Three strictly correlated electrons in a harmonic dot

In the continuous plane, three electrons have the angle-averaged density ρ of oscillator orbitals of unit length. By radial nodes and angular momentum, the occupations are 2 in (0, 0) and 1 in (0, 1). Pairs at distance d repel with w = 1/d − 1/√(d² + 16). V is the least mean repulsion of any plan, a joint distribution of the 3 positions with density ρ.

Bounds on V are rounded outwards (lower ones down, upper ones up), and percentages come from the printed numbers unless stated otherwise.

A first bound uses only ∫r²ρ = 2·1 + 1·2 = 4. As Σ_{i<j} d² = 3Σ|r_i|² − |Σr_i|², the mean d² of the 3 pairs is at most 1·4 = 4, and since w is falling and convex in d², V is at least 3 times w at that d²: V ≥ 0.82.

Upper bounds. The mean number N(r) within r is 1, 2 at r = 0.764, 1.23. Cut ρ into 1200 thin annuli of equal weight, deal them into 400 equally likely configurations, optimize each one's angles and rotate it at random. Placing electrons at N(r) = t, 1 + t, 2 + t for 0 < t < 1 gives V ≤ 1.10060, the zigzag t, 2 − t, 2 + t gives 1.05157, and annealing the deal gives 1.04054 (2 s).

Lower bounds. Suppose w ≥ g = u(r) + u(r′) + Σ_{l≤L} K_l(r, r′) cos lθ at all radii and mutual angles θ, where each kernel K_l is positive semidefinite. Summed over all pairs and self-pairs, its term is a sum of squared multipole moments, which average at least those of ρ (zero for l > 0). So V ≥ 2∫ρu + ½∬ρρK₀ − ½Σ∫ρK_l(r, r). A semidefinite program finds g in 18 radial splines, and interval arithmetic checks it everywhere, lowering it slightly where needed. Gaps to the best plan are relative to its repulsion:
L | unknowns | V ≥ | gap | time | g at r = r′ = 0.99
0 | 171 | 0.87571 | 16% | 4 s | 0.281
1 | 342 | 1.03943 | 0.11% | 6 s | 0.447 + 0.187 cos θ
2 | 513 | no gain | 0.11% | 7 s | 0.447 + 0.187 cos θ
3 | 684 | no gain | 0.11% | 7 s | 0.447 + 0.186 cos θ
Terms of g under 0.0005 in size are left out.

So 1.03943 ≤ V ≤ 1.04054. What follows is uncertified. In the best plan, multipole fluctuations account for 22% of the unrounded gap (l = 0) and 15% (l = 1). The rest is any other l, w − g on the plan's pairs, and discretization.

The bound's derivative approximates the Kantorovich potential v = δV/δρ; a trap −v would balance the repulsion. The last three columns are averages over the best plan, for an electron at r and for the count within r:
r | N(r) | ρ | v − v(1.9) | outward force | distance to nearest neighbour | count's variance
0.32 | 0.20 | 0.60 | 0.866 | 0.50 | 1.5 | 0.16
0.57 | 0.60 | 0.53 | 0.722 | 0.63 | 1.3 | 0.24
0.72 | 0.90 | 0.48 | 0.625 | 0.65 | 1.4 | 0.33
0.85 | 1.19 | 0.42 | 0.540 | 0.65 | 1.4 | 0.22
0.99 | 1.51 | 0.36 | 0.451 | 0.63 | 1.5 | 0.28
1.1 | 1.74 | 0.30 | 0.383 | 0.60 | 1.6 | 0.57
1.3 | 2.13 | 0.22 | 0.268 | 0.54 | 1.6 | 0.52
1.5 | 2.45 | 0.14 | 0.166 | 0.48 | 1.6 | 0.35
1.9 | 2.82 | 0.048 | 0 | 0.36 | 2.1 | 0.15

How closely the rounded series for g follow w at r = r′ = 0.99 (rounded and not yet lowered, they can slightly exceed it):
θ | w | L = 1
15° | 3.620 | 0.628
30° | 1.703 | 0.609
45° | 1.074 | 0.579
60° | 0.767 | 0.541
75° | 0.590 | 0.495
90° | 0.478 | 0.447
105° | 0.404 | 0.399
120° | 0.353 | 0.354
150° | 0.297 | 0.285
180° | 0.281 | 0.260

Each program's dual is a relaxed pair distribution. In any plan 3 + 2⟨Σ_{i<j} cos lθ⟩ is a mean square, but these distributions need to keep it nonnegative only for l ≤ L:
l | L = 1 | plan
1 | 0.1 | 0.1
2 | 0.2 | 0.3
3 | 8 | 8
4 | 0.5 | 1.6
5 | 1.4 | 0.6
6 | 7 | 5

Some of the plan's configurations, as radii and angles from the outermost, with their repulsion before rounding:
1.5 at 0°, 1.4 at 130°, 0.23 at 246°: repulsion 0.981
1.7 at 0°, 1.1 at 118°, 0.40 at 258°: repulsion 1.01
1.2 at 0°, 1.2 at 116°, 0.52 at 239°: repulsion 1.11
2.2 at 0°, 0.69 at 104°, 0.62 at 259°: repulsion 0.934
1.1 at 0°, 1.0 at 116°, 0.72 at 240°: repulsion 1.16